Slicing a valley into transverse oscillators

(a) A particle in two dimensions has H = −∇² + V with V = x⁴ − 4x² + (x⁴ + 1/2)²y² (ħ²/2m = 1). E₀ is its lowest energy. Bound E₀ from below by solving for y at fixed x, and from above by a trial state.
(b) As in (a), with V = 2x⁴ − 4x² + (x⁴ + 1/2)²y².
(c) As in (a), with V = 3x⁴ − 4x² + (x⁴ + 1/2)²y².

Bounds are rounded outwards (lower ones down, upper ones up). Gaps and percentages come from the rounded numbers as printed.

(a) At fixed x the y oscillator has energy at least x⁴ + 1/2. So E₀ is at least the lowest level of a particle on the line, for which now V = 2x⁴ − 4x² + 1/2. Its ground state is even, so work on x > 0. For real W(x), integrating ‖ψ′ + Wψ‖² by parts gives H = A†A + U, with A = d/dx + W and U = V + W′ − W² (W(0) = 0 leaves no boundary term). As A†A ≥ 0, E₀ ≥ inf U, and a number lies under U if the difference can be written with no negative term.

With W = ax², U = (2 − a²)x⁴ − 4x² + 2ax + 1/2, and inf U is largest near a = 0.780. For W = 2x²/3,
  W′ = 4x/3 and W² = 4x⁴/9
  U = 14x⁴/9 − 4x² + 4x/3 + 1/2
  U + 3/4 = 14x⁴/9 − 4x² + 4x/3 + 5/4 = x(x − 1)²(14x/9 + 28/9) + (2/3)(x − 4/3)² + 7/108 ≥ 0
so E₀ ≥ −3/4 = −0.75.

With W = bx² + ax, U = (2 − b²)x⁴ − 2abx³ − (a² + 4)x² + 2bx + a + 1/2, and inf U is largest near a = −0.544 and b = 1.28. For W = 7x²/5 − 3x/5,
  W′ = 14x/5 − 3/5 and W² = 49x⁴/25 − 42x³/25 + 9x²/25
  U = x⁴/25 + 42x³/25 − 109x²/25 + 14x/5 − 1/10
  U + 1/10 = x⁴/25 + 42x³/25 − 109x²/25 + 14x/5 = (1/25)x²(x − 1)² + (44/25)x(x − 5/4)² + x/20 ≥ 0
so E₀ ≥ −1/10 = −0.1.

Upper bound, in the plane. Under ψ², let x and y be independent Gaussians with variances α and β, and means 0. The Gaussian has ⟨H⟩ = 1/(4α) + 1/(4β) + 3α² − 4α + β(105α⁴ + 3α² + 1/4), and α = 1/4 and β = 1/2 give E₀ ≤ 1 + 1/2 − 13/16 + 217/512 = 569/512 < 1.12.

So −0.10 ≤ E₀ ≤ 1.12, a gap of 28% of the zero-point energy (4.43). Numerically (uncertified) E₀ ≈ 0.433. On the same scale the lower bounds −0.75 and −0.10 miss it by 27% and 12%, and the upper by 16%. The problem on the line has its level near 0.239, so slicing causes 36% of the best lower bound's miss.

(b) At fixed x the y oscillator has energy at least x⁴ + 1/2. So E₀ is at least the lowest level of a particle on the line, for which now V = 3x⁴ − 4x² + 1/2.

With W = ax², U = (3 − a²)x⁴ − 4x² + 2ax + 1/2, and inf U is largest near a = 1.21. For W = 5x²/4,
  W′ = 5x/2 and W² = 25x⁴/16
  U = 23x⁴/16 − 4x² + 5x/2 + 1/2
  U − 3/8 = 23x⁴/16 − 4x² + 5x/2 + 1/8 = (x − 1)²(23x²/16 + 23x/8 + 1/16) + (1/4)(x − 1/2)² ≥ 0
so E₀ ≥ 3/8 > 0.37.

Upper bound, in the plane. The Gaussian has ⟨H⟩ = 1/(4α) + 1/(4β) + 6α² − 4α + β(105α⁴ + 3α² + 1/4), and α = 1/4 and β = 1/2 give E₀ ≤ 1 + 1/2 − 5/8 + 217/512 = 665/512 < 1.30.

So 0.37 ≤ E₀ ≤ 1.30, a gap of 32% of the zero-point energy (2.89). Numerically (uncertified) E₀ ≈ 0.894. On the same scale the lower bound misses it by 18%, and the upper by 14%. The problem on the line has its level near 0.765, so slicing causes 25% of the best lower bound's miss.

(c) At fixed x the y oscillator has energy at least x⁴ + 1/2. So E₀ is at least the lowest level of a particle on the line, for which now V = 4x⁴ − 4x² + 1/2.

With W = ax², U = (4 − a²)x⁴ − 4x² + 2ax + 1/2, and inf U is largest near a = 1.81. For W = x²,
  W′ = 2x and W² = x⁴
  U = 3x⁴ − 4x² + 2x + 1/2
  U − 1/2 = 3x⁴ − 4x² + 2x = x(x − 2/3)²(3x + 4) + 2x/9 ≥ 0
so E₀ ≥ 1/2 = 0.5.

With W = bx² + ax, U = (4 − b²)x⁴ − 2abx³ − (a² + 4)x² + 2bx + a + 1/2, and inf U is largest near a = 0.291 and b = 1.25. For W = 5x²/4 + x/4,
  W′ = 5x/2 + 1/4 and W² = 25x⁴/16 + 5x³/8 + x²/16
  U = 39x⁴/16 − 5x³/8 − 65x²/16 + 5x/2 + 3/4
  U − 3/4 = 39x⁴/16 − 5x³/8 − 65x²/16 + 5x/2 = x(x − 1)²(39x/16 + 1/4) + 4x(x − 3/4)² ≥ 0
so E₀ ≥ 3/4 = 0.75.

Upper bound, in the plane. The Gaussian has ⟨H⟩ = 1/(4α) + 1/(4β) + 9α² − 4α + β(105α⁴ + 3α² + 1/4), and α = 1/4 and β = 1/2 give E₀ ≤ 1 + 1/2 − 7/16 + 217/512 = 761/512 < 1.49.

So 0.75 ≤ E₀ ≤ 1.49, a gap of 29% of the zero-point energy (2.52). Numerically (uncertified) E₀ ≈ 1.185. On the same scale the lower bounds 0.50 and 0.75 miss it by 27% and 17%, and the upper by 12%. The problem on the line has its level near 1.089, so slicing causes 22% of the best lower bound's miss.